Pairing of 46 active electrons in Hückel levels of a truncated icosahedron: quasi-spin bounds

Above a frozen core, the model keeps six levels (g_g+h_g, h_u, t_1u, t_1g, h_g, t_2u) at ε = 0, 0.38, 1.14, 1.38, 2.3, 2.44 (in model units), with room for Ω = 9, 5, 3, 3, 5, 3 time-reversed pairs. All 46 electrons are paired (seniority 0). With p_j pairs in level j, and S₊ = Σ S_j₊ creating a pair in any state,
H = 0.76 p₂ + 2.28 p₃ + 2.76 p₄ + 4.6 p₅ + 4.88 p₆ − G S₊S₋, G = 0.04.
Bound the lowest energy E in this sector.

Bounds are rounded outwards (lower ones down, upper ones up), and the terms that go into them to the safe side. Gaps come from the printed numbers, unless stated otherwise.

The levels are quasi-spins 9/2, 5/2, 3/2, 3/2, 5/2, 3/2, with S_j₊S_j₋ = p_j(Ω_j − p_j + 1). The Fermi sea p = (9, 5, 3, 3, 3, 0) gives E ≤ 32.72 − 0.04·(9·1 + 5·1 + 3·1 + 3·1 + 3·3) = 31.56. The total quasi-spin is ≤ 14, so its Casimir gives S₊S₋ ≤ 23·6 = 138 and E ≥ 32.72 − 0.04·138 = 27.2. The state φ that attains 138 fills each level to 23/28, and has energy (23/28)·56.56 − 5.52 ≤ 40.940.

Pair vibrations (RPA). Close the lowest four levels, with 20 pairs and energy 18.92. Let b = S_j₋/√Ω_j above and S_j₊/√Ω_j below. Then b†b is at most the number of excitations and [b, b†] ≤ 1, so Bogoliubov's sum of squares for true bosons, if stable, still bounds H from below. The modes solve
9/z + 5/(z − 0.76) + 3/(z − 2.28) + 3/(z − 2.76) + 5/(4.6 − z) + 3/(4.88 − z) = 1/0.04.
At z = 4.223 the left side is at most 2.1312 + 1.4439 + 1.5441 + 2.0506 + 13.2626 + 4.5663 < 1/0.04, so this chemical potential is stable, and the roots below that are ≤ 0.252, 1.0339, 2.4089 and 3.032. Their shifts from the closed levels give the zero-point energy, and the three extra pairs count at the chemical potential, so E ≥ 18.92 + 3·4.223 − (0.252 − 0) − (1.0339 − 0.76) − (2.4089 − 2.28) − (3.032 − 2.76) ≥ 30.662.

Two-level pieces. Write H as a sum of five pieces, each with one step of the spectrum and a share of G, so that E is at least the sum of their minima. With q pairs above level k, a piece is tridiagonal in q, for two quasi-spins that Perron–Frobenius makes maximal.
k | piece | quasi-spins | q | lowest ≥
1 | 0.76 q − 0.0004 S₊S₋ | 9/2, 19/2 | 14 to 19 | 10.6026
2 | 1.52 q − 0.0004 S₊S₋ | 7, 7 | 9 to 14 | 13.6527
3 | 0.48 q − 0.0048 S₊S₋ | 17/2, 11/2 | 6 to 11 | 2.5928
4 | 1.84 q − 0.034 S₊S₋ | 10, 4 | 3 to 8 | 3.8433
5 | 0.28 q − 0.0004 S₊S₋ | 25/2, 3/2 | 0 to 3 | −0.0278
Piece 1 has diagonal (10.6028, 11.3636, 12.126, 12.89, 13.6556, 14.4228) and off-diagonal −0.0004·(√675, 32, √1071, √864, √475). Shifted by −10.6026, its pivots are 0.000200, 0.221, 1.52, 2.29, 3.05, 3.8 > 0.
Piece 2 has diagonal (13.6528, 15.1696, 16.688, 18.208, 19.7296, 21.2528) and off-diagonal −0.0004·(√700, √1144, 36, √1144, √700). Shifted by −13.6527, its pivots are 0.000100, 0.397, 3.03, 4.56, 6.08, 7.6 > 0.
Piece 5 has diagonal (−0.0276, 0.2436, 0.5164, 0.7908) and off-diagonal −0.0004·(√207, √352, √315). Shifted by 0.0278, its pivots are 0.000200, 0.106, 0.544, 0.82 > 0.
Summing all five, E ≥ 30.663.

Cauchy–Schwarz. Here the hole ordering S₊S₋ = S₋S₊ + 18 does better. With weights w = 0.0759, 0.0502, 0.0487, 0.0605, 0.4709, 0.2938 of sum 1, S₋S₊ ≤ Σ S_j₋S_j₊/w_j, so H ≥ Σ f_j(p_j) − 0.72 with convex f_j:
f₁ = −(0.04/0.0759)(p + 1)(9 − p), increments −3.689, −2.635, −1.581, −0.527, …, 4.743
f₂ = 0.76 p − (0.04/0.0502)(p + 1)(5 − p), increments −1.630, −0.037, 1.557, 3.150, 4.744
f₃ = 2.28 p − (0.04/0.0487)(p + 1)(3 − p), increments 1.459, 3.101, 4.744
f₄ = 2.76 p − (0.04/0.0605)(p + 1)(3 − p), increments 2.099, 3.421, 4.743
f₅ = 4.6 p − (0.04/0.4709)(p + 1)(5 − p), increments 4.345, 4.515, 4.685, 4.855, 5.025
f₆ = 4.88 p − (0.04/0.2938)(p + 1)(3 − p), increments 4.744, 5.016, 5.288
The 23 smallest increments end at 4.744 (next: 4.744) and give p = (9, 5, 2, 3, 3, 1), so E ≥ 0 + 3.8 + 2.0959 + 8.28 + 13.1204 + 4.3354 − 0.72 ≥ 30.911.

Barta. No off-diagonal element of H is positive, so E is at least the least local energy Hψ/ψ of any ψ > 0. With the amplitude Π x_j^p_j on each placement of the 23 pairs, Hψ/ψ = Σ 2ε_j p_j − G[23 + (Σ p_j/x_j)(Σ (Ω_j − p_j) x_j)]. For x = 1, 0.852, 0.5563, 0.4628, 0.1042, 0.05591, the five lowest of the 234 fillings p and the highest are
(4, 5, 3, 3, 5, 3): 56.56 − 0.04·(23 + 123.386·5) ≥ 30.962
(9, 0, 3, 3, 5, 3): 52.76 − 0.04·(23 + 122.5174·4.26) ≥ 30.963
(9, 5, 0, 1, 5, 3): 44.2 − 0.04·(23 + 118.6717·2.5945) ≥ 30.964
(9, 5, 1, 0, 5, 3): 43.72 − 0.04·(23 + 118.3085·2.501) ≥ 30.964
(9, 5, 3, 3, 0, 3): 33.56 − 0.04·(23 + 80.4013·0.521) ≥ 30.964
(6, 5, 3, 3, 5, 1): 46.8 − 0.04·(23 + 89.6142·3.11182) ≥ 34.725
So E ≥ 30.962.

The projected BCS state (S₁₊ + 0.84 S₂₊ + 0.52 S₃₊ + 0.42 S₄₊ + 0.053 S₅₊ + 0.029 S₆₊)²³|0⟩/23! has a squared norm of about 9.47×10⁻¹², the t²³ coefficient of (1 + t)⁹ (1 + 0.7056 t)⁵ (1 + 0.2704 t)³ (1 + 0.1764 t)³ (1 + 0.002809 t)⁵ (1 + 0.000841 t)³. It has ⟨p⟩ ≈ 8.98, 4.98, 2.98, 2.96, 2.49, 0.607 and, from unrounded values, Σ 2ε_j⟨p_j⟩ ≤ 33.16926 and ⟨S₊S₋⟩ ≥ 49.63732, so E ≤ 33.16926 − 0.04·49.63732 ≤ 31.1838. Barta's least and greatest local energies Hψ/ψ for a converged ψ > 0 (234 components, 20 ms) give 31.1802 ≤ E ≤ 31.1803, with ⟨p⟩ ≈ 8.98, 4.98, 2.97, 2.96, 2.53, 0.575. That upper bound is a gain of 0.3797 on the sea, of which this projected state misses 0.92%.

The column G = 0.04 gives the gap from each lower bound above to 31.1803, as a share of that gain. The other two use their own gains, and retuned, unrounded bounds.
method | G = 0.01 | G = 0.04 | G = 0.16 | time
Casimir | 5759% | 1048% | 136% | <1 ms
bosons | 395% | 137% | 51% | 0.1 s
two-level pieces | 515% | 136% | 15% | 0.2 s
Cauchy–Schwarz | 499% | 71% | 33% | 90 ms
Barta | 165% | 57% | 8.0% | 70 ms